Ground-state bootstrap of coupled anharmonic modes

On the whole of ℝ², with ħ = 1, H = 0.5p_x² + 0.125p_y² + V and
  V = −0.5x² + 0.1x⁴ + 0.5y² + 0.5y⁴ + 0.5x²y.
Bound the ground energy E₀ on both sides.

Bounds, including derived ones, are rounded outwards (lower ones down, upper ones up). Widths, growth factors and percentages come from the printed numbers, and keep two significant digits.

The ground state is invariant under x → −x. The partial derivatives of V are
  V_x = 0.4x³ + xy − x
  V_y = 2y³ + 0.5x² + y
Stationarity, ⟨[H, O]⟩ = 0, gives
  O = xp_x: ⟨p_x²⟩ = 0.4⟨x⁴⟩ + ⟨x²y⟩ − ⟨x²⟩
  O = yp_y: ⟨p_y²⟩ = 8⟨y⁴⟩ + 2⟨x²y⟩ + 4⟨y²⟩
  O = p_y: 2⟨y³⟩ + 0.5⟨x²⟩ + ⟨y⟩ = 0
So E₀ = ⟨ε⟩, with ε = 0.3x⁴ + 1.5y⁴ + 1.25x²y − x² + y².

Every state has ⟨O†O⟩ ≥ 0, and the ground state also has ⟨O†[H, O]⟩ ≥ 0, as O cannot lower its energy. For O = ∂_x + W, with a polynomial W, these are ⟨P⟩ ≥ 0 and ⟨N⟩ ≥ 0, where
  P = xV_x + W² − W_x, N = ½V_xx − 2WV_x + 0.5W_x² + 0.125W_y², and likewise in the other variables, with their own ⟨p²⟩ from above as the first term of P.

From below:
  O = ∂_x + 0.1x: P₁ = 0.4x⁴ + x²y − 0.99x² − 0.1
  O = ∂_y + 0.7 + 2.2y + 0.5x² − 1.4y²: P₂ = 0.25x⁴ − 1.4x²y² + 9.96y⁴ + 4.2x²y − 6.16y³ + 0.7x² + 6.88y² + 5.88y − 1.71
  ε − 0.5P₁ − 0.125P₂ = 0.06875x⁴ + 0.175x²y² + 0.255y⁴ + 0.225x²y + 0.77y³ − 0.5925x² + 0.14y² − 0.735y + 0.26375
This equals −1.06 + vᵀGv, where the positive pivots of G's Gaussian elimination show that it is a sum of squares:
  v = (y², x², y, 1), G = [0.255, 0.0875, 0.385, −0.33; 0.0875, 0.06875, 0.1125, −0.29625; 0.385, 0.1125, 0.8, −0.3675; −0.33, −0.29625, −0.3675, 1.32375], pivots ≈ 0.26, 0.039, 0.21, 0.025
Hence E₀ ≥ −1.06.

From above:
  O = ∂_x + 0.7x: N₃ = −0.56x⁴ − 1.4x²y + 2x² + 0.5y − 0.255
  O = ∂_y + 3.9y: N₄ = −15.6y⁴ − 3.9x²y − 4.8y² + 2.40125
  −ε − 0.54N₃ − 0.13N₄ + 0.15V_y = 0.0024x⁴ + 0.528y⁴ + 0.013x²y + 0.3y³ − 0.005x² − 0.376y² − 0.12y − 0.1744625
This equals −0.3 + vᵀGv:
  v = (y², x², y, 1), G = [0.528, 0, 0.15, −0.23; 0, 0.0024, 0.0065, −0.0025; 0.15, 0.0065, 0.084, −0.06; −0.23, −0.0025, −0.06, 0.1255375], pivots ≈ 0.53, 0.0024, 0.024, 0.017
Hence E₀ ≤ 0.3.

Give weight 1 to x and y and weight 2 to each momentum. Both conditions, for all O up to a total weight, and stationarity, for products of two such O, form a semidefinite program in the moments. Its least and greatest ⟨H⟩ bound E₀, and its duals are checked exactly. The width between the bounds is relative to the zero-point energy, E₀ − min V ≈ 1.35.

constraints | free moments | lower | upper | width | seconds
⟨V⟩ with position moments only | 8 | −1.5233 | none | — | 0.02
weight 2, without ⟨O†[H, O]⟩ ≥ 0 | 7 | −0.92 | none | — | 0.02
weight 2 (8 operators) | 10 | −0.92 | 0.26 | 0.87 | 0.04
weight 3 (16 operators) | 20 | −0.251 | 0.05 | 0.22 | 0.07
weight 4 (30 operators) | 30 | −0.1772 | −0.142 | 0.026 | 0.1
weight 5 (50 operators) | 48 | −0.174662 | −0.1688 | 0.0043 | 0.6
weight 6 (80 operators) | 65 | −0.1745644 | −0.174551 | 9.9×10⁻⁶ | 3
weight 7 (120 operators) | 93 | −0.17456282 | −0.17456277 | 3.7×10⁻⁸ | 11

Trial states give E₀ ≤ −0.107 (Hartree product) and E₀ ≤ −0.17456272 (44 oscillator states a variable). The bootstrap's upper bound passes the first at weight 4.

With constraints left out at weight 5, each bound's distance from the opposite end of the best interval, [−0.17456282, −0.17456277], grows by the factor in brackets:

restriction | lower | upper
momenta appear in no product | −0.30 (×1300) | 0.11 (×49)
no product of two momenta | −0.1782 (×37) | −0.141 (×5.8)
⟨O†[H, O]⟩ ≥ 0 only to weight 4, stationarity kept | −0.1772 (×27) | −0.142 (×5.7)
⟨O†O⟩ only to weight 4 | −0.17512 (×5.6) | −0.153 (×3.7)
no O of weight 5 acts on x | −0.1766 (×21) | −0.144 (×5.3)

The same constraints bound other means. The further columns are uncertified.

mean of | certified at weight 5 | a loose optimum at weight 2, without ⟨O†[H, O]⟩ ≥ 0 | Hartree product state
y | [−0.6059, −0.5980] | −0.77 | −0.63
x² | [3.148, 3.203] | 4.468 | 3.21
y² | [0.5218, 0.5296] | 0.71 | 0.53
x²y² | [1.980, 2.031] | 3.19 | 1.69
x⁴ | [14.72, 15.07] | 19.97 | 14.56
p_x² | [0.551, 0.581] | 0.056 | 0.59

The loose optimum has ⟨x⁴⟩/⟨x²⟩² = 1.00, as if |x| took a single value, while the true ratio is in [1.434, 1.521]. The covariance of x² and y² is in [0.28, 0.39], so they are correlated. A Gaussian with variances 0.31 and 0.12, centred at (−1.8, −0.68), gives E₀ ≤ −0.050, above the best upper bound by 9.2% of the zero-point energy.